Contact forces on a line: energy bounds for ABCD with masses 1 : 1 : 2 : 1

Particles on a continuous line, at zero total momentum, have H = Σpᵢ²/2mᵢ − Σgᵢⱼ δ(xᵢ − xⱼ), with ħ = 1, masses m_A = 1, m_B = 1, m_C = 2 and m_D = 1, and couplings g_AB = 4, g_AC = 2, g_AD = 2, g_BC = 0, g_BD = −1 and g_CD = 1. Bound the bottom E of the spectrum of ABCD, and test its stability.

Bounds given as decimals are rounded outwards (lower ones down, upper ones up), and decimal values of ε down. Percentages come from the printed numbers.

Pairs. If the kinetic energy is shared out as Σaᵢⱼpᵢⱼ², with pᵢⱼ conjugate to xᵢ − xⱼ, each attractive pair contributes at least −g²/4a. With μ the reduced mass, the naive a = 1/(6μ) drops the pairs' overall motion, and Hall and Post's a = (mᵢ + mⱼ)/(2μΣm) does not. Their optimized version also mixes spectators' momenta into each pᵢⱼ (particles are numbered alphabetically). Percentages are gaps to the best upper bound, relative to its size.
The attractive pairs AB, AC, AD and CD get a = (1/3, 1/4, 1/3, 1/4) and E ≥ −12 − 4 − 3 − 1 = −20 (186%), or a = (2/5, 9/20, 2/5, 9/20) and E ≥ −10 − 20/9 − 5/2 − 5/9 = −275/18 (119%). With p₁₂ = (p₁ − p₂)/2 + (9/56)p₃ + (23/140)p₄, p₁₃ = (p₁ − p₃)/2 + (83/356)p₂ + (2/89)p₄, p₁₄ = (p₁ − p₄)/2 + (81/256)p₂ + (43/256)p₃ and p₃₄ = (p₃ − p₄)/2 + (13/88)p₁ + (79/528)p₂, the shares can be a = (0.9405, 0.5316, 0.6380, 0.3197), rounded down, and E ≥ −8.484 (21%).

Orderings. Cut space into the orderings of the particles, and split each contact's g into shares y and y′ for the two orderings that meet there. In one ordering, give the particles numbers u that step up by y from left to right. Completing the squares |∂ᵢΨ + 2mᵢuᵢΨ|², with Σmu shifted to 0, absorbs those shares and leaves the energy ε = −2[Σmu² − (Σmu)²/Σm], so E ≥ min ε. One choice is y = g/2. Another is Barta's, 2mᵢuᵢ = −∂ᵢ ln ψ for ψ = exp(−Σκᵢⱼ|xᵢ − xⱼ|) with κ = μg, and then ε is ψ's local energy. Mirror images are counted together.
Here κ = 2 (AB), 4/3 (AC), 1 (AD), 0 (BC), −1/2 (BD) and 2/3 (CD).
ordering | ε for y = g/2 | 2mu from ψ | its ε
ABCD | −38/5 | −13/3, 5/2, 2/3, 7/6 | −479/36
ABDC | −6 | −13/3, 5/2, −1/6, 2 | −487/36
ACBD | −8/5 | −13/3, 2/3, 5/2, 7/6 | −479/36
ACDB | −12/5 | −13/3, 2/3, 13/6, 3/2 | −467/36
ADBC | −1 | −13/3, 5/6, 3/2, 2 | −427/36
ADCB | −17/5 | −13/3, 5/6, 2, 3/2 | −427/36
BACD | −78/5 | −3/2, −1/3, 2/3, 7/6 | −71/36
BADC | −87/5 | −3/2, −1/3, −1/6, 2 | −79/36
BCAD | −32/5 | −3/2, −2, 7/3, 7/6 | −199/36
BDAC | −32/5 | −3/2, −13/6, 5/3, 2 | −211/36
CABD | −78/5 | −2, −5/3, 5/2, 7/6 | −223/36
CBAD | −16 | −2, −3/2, 7/3, 7/6 | −199/36
Halving is limited by BADC, where u = (0, 2, 3, 7/2) and E ≥ −2[75/2 − 12²/5] = −87/5 (149%). Barta's choice is limited by ABDC, and gives E ≥ −487/36 (94%).

Best shares. Maximizing min ε, with y + y′ ≥ g at each contact, is a convex problem, whose solution is rounded here. The last column compares its multipliers with the orderings' probabilities in the best one-term trial state, each rounded so that they add up to 1.
ordering | y | ε | probability
ABCD | 2.45, −0.7, 0.44 | −7.344 | 0.123 / 0.102
ABDC | 2.46, −1.01, 0.56 | −7.315 | 0.081 / 0.064
ACBD | 1.82, 0.7, −0.52 | −7.317 | 0.079 / 0.065
ACDB | 1.71, 0.83, −0.48 | −7.359 | 0.064 / 0.042
ADBC | 2.19, 0.01, −0.12 | −7.337 | 0.047 / 0.042
ADCB | 1.97, 0.17, 0.12 | −7.328 | 0.062 / 0.043
BACD | 1.55, 0.42, 0.54 | −7.329 | 0.125 / 0.165
BADC | 1.54, 0.32, 0.46 | −7.336 | 0.080 / 0.103
BCAD | 0.4, 1.58, 0.03 | −7.384 | 0.100 / 0.107
BDAC | −0.29, 1.68, 0.29 | −7.366 | 0.065 / 0.065
CABD | 0.18, 1.92, −0.71 | −7.362 | 0.088 / 0.100
CBAD | −0.4, 2.08, −0.19 | −7.336 | 0.086 / 0.102
So E ≥ −7.384, and with six decimals in y, E ≥ −7.343 (5.1%, 0.08 s).

Upper bounds. The state exp(−Σ c × gap between neighbours) is continuous if each rate c depends only on the two groups that the gap separates, and an ordering then has weight Π1/c, as does its mirror image.
Barta's ψ has c = 13/3 (A|BCD), 3/2 (B|ACD), 2 (C|ABD), 7/6 (D|ABC), 11/6 (AB|CD), 11/3 (AC|BD) and 7/2 (AD|BC), and the weighted mean of its ε gives E ≤ −6.245. Rates (3.7, 2.3, 2.4, 1.5, 2.4, 3.8, 3.7) give −6.826, and a sum of six such terms gives −6.987 (7.3 s).

Result. The same method bounds the fragments, whose energies are the break-up thresholds. For the whole cluster, −7.343 ≤ E ≤ −6.987. The thresholds obey E(ABC) ≥ −5.755, E(ABD) ≥ −4.682, E(CD) + E(AB) ≥ −4.334 and E(ACD) ≥ −3.458, and the rest are no lower than the last, so ABCD is stable by at least 1.2.